10 particles with the Riesz repulsion 1/r² in a periodic 3D cell

10 identical classical particles lie in a periodic cell of volume 10, which is a 1 : 1 : √2 box. They and their images interact by v(r) = 1/r², in a uniform neutralizing background. Enclose e₀, the least value of the energy per particle e.

Bounds, including those on the frustration, are rounded outwards (lower ones down, upper ones up). Gaps come from the printed bounds.

The edges are 1.919, 1.919, 2.714, and the wave exp(2πik·x) with indices (n₁ n₂ n₃) has k² = q/7.368, where q = 2n₁² + 2n₂² + n₃². Take Ewald's split v = s + w with s = ∫ exp(−τr²) dτ over τ > π, and let a hat denote the Fourier transform. Then e = b + ½ Σ s(r) + ½ Σ m ŵ(k). The first sum is over a particle's partners and images, averaged over particles, and the second over k ≠ 0, with m = |Σ exp(2πik·x)|²/100. The constant is b = [−ŝ(0) − w(0)]/2 = −4.71239. Both sums are nonnegative, so e₀ ≥ −4.713.

A Bravais lattice fits if its reciprocal basis has integer indices with determinant ±10. The best found are:
basis | q | first three r (partners) | ½ Σ s | ½ Σ m ŵ | e, at most
(1 −1 −2) (1 1 −2) (1 0 3) | 8, 8, 11 | 0.94 (2), 1.152 (6), 1.273 (6) | 0.1170 | 0.0987 | −4.4966
(1 1 2) (0 2 0) (2 0 −1) | 8, 8, 9 | 0.94 (2), 1.119 (4), 1.152 (2) | 0.1208 | 0.1022 | −4.4893
(1 0 2) (2 0 −1) (1 −2 0) | 6, 9, 10 | 0.96 (2), 1.016 (2), 1.103 (2) | 0.1311 | 0.1233 | −4.4579
(1 0 2) (0 2 0) (2 −1 −1) | 6, 8, 11 | 0.94 (2), 1.069 (4), 1.152 (2) | 0.13552 | 0.12766 | −4.4492
The best of 304 numerical descents is lower by 0.0011. Its fractional coordinates are about (0 0 0), (0.13 0.47 0.8), (0.25 0 0.61), (0.34 0.56 0.4), (0.41 0.13 0.2), (0.5 0.69 0), (0.63 0.21 0.8), (0.75 0.69 0.61), (0.84 0.13 0.4), (0.91 0.56 0.2). A particle's nearest partners average 2.4 at 0.99–1.00, 0.8 at 1.02, 1.2 at 1.08, 0.8 at 1.13, 2.8 at 1.17–1.18 and 0.8 at 1.22, and its verified energy gives e₀ ≤ −4.4977.

Following Delsarte and Yudin, move a function g(x) = Σ g_k cos(2πk·x)/10 from the first sum to the second. Both stay nonnegative if g lies below s summed over images and g_k ≥ −ŵ(k), and the bound rises by [g₀ − g(0)]/2. Linear programs find g, and Taylor bounds on boxes prove the inequality. Gaps are relative to the 0.215 between b and the upper bound. Unused waves have g_k = 0, so their ½ Σ m ŵ is dropped, which is listed for the best trial on the same scale. The relaxed (dual) optimum can give an unused wave an impossible m ≤ −0.002, and the first with k² < 5.5 is named.
q up to | waves | lower bound | gap | dropped | violated | seconds
2 | 6 | −4.697 | 93% | 47% | m(1 0 1) = −0.60 | 0.1
5 | 28 | −4.628 | 61% | 47% | m(1 0 2) = −0.14 | 0.2
9 | 58 | −4.5675 | 32% | 7.4% | m(2 1 2) = −0.069 | 0.2
18 | 156 | −4.5330 | 16% | under 0.1% | m(2 1 3) = −0.035 | 0.4
27 | 318 | −4.5306 | 15% | under 0.1% | m(3 2 3) = −0.036 | 0.7
36 | 480 | −4.5305 | 15% | under 0.1% | – | 0.7
So −4.5305 ≤ e₀ ≤ −4.4977.

Some waves of the best certificate, with m averaged over those related by symmetry (uncertified; 0 means zero within the solvers' tolerance):
indices | number | q | k | ŵ | ŵ + g_k | m, relaxed | m, trial
(0 0 1) | 2 | 1 | 0.368 | 3.03 | 3.23 | 0 | 9×10⁻⁵
(1 0 0) | 4 | 2 | 0.521 | 1.16 | 1.24 | 0 | 7×10⁻⁷
(1 0 1) | 8 | 3 | 0.638 | 0.540 | 0.554 | 0 | 1×10⁻⁵
(0 0 2) | 2 | 4 | 0.737 | 0.276 | 0.257 | 0 | 3×10⁻⁶
(1 1 0) | 4 | 4 | 0.737 | 0.276 | 0.254 | 0 | 6×10⁻⁷
(1 1 1) | 8 | 5 | 0.824 | 0.148 | 0.117 | 0 | 1×10⁻⁵
(1 0 2) | 8 | 6 | 0.902 | 0.0825 | 0.0393 | 0 | 0.057
(1 1 2) | 8 | 8 | 1.042 | 0.0271 | 0 | 0.37 | 0.39
(2 0 0) | 4 | 8 | 1.042 | 0.0271 | 0 | 0.27 | 0.15
(0 0 3) | 2 | 9 | 1.105 | 0.0159 | 0 | 0.0017 | 1×10⁻⁵
(2 0 1) | 8 | 9 | 1.105 | 0.0159 | 0 | 0.13 | 0.26
(2 1 0) | 8 | 10 | 1.165 | 0.00943 | 0 | 0.093 | 0.13
(1 0 3) | 8 | 11 | 1.222 | 0.00564 | 0 | 0.30 | 0.062
(2 1 1) | 16 | 11 | 1.222 | 0.00564 | 0 | 0.28 | 0.13
(2 0 2) | 8 | 12 | 1.276 | 0.00340 | 0 | 0.0019 | 0.0084
Over all waves, and from unrounded values, the trial's ½ Σ (ŵ + g_k) m is 54% of the gap, with 27% from (1 0 2), and its pairs' s − g is the rest.

The infinite fcc crystal has e = −4.53718. This cell provably frustrates it, by between 0.0066 and 0.040 per particle.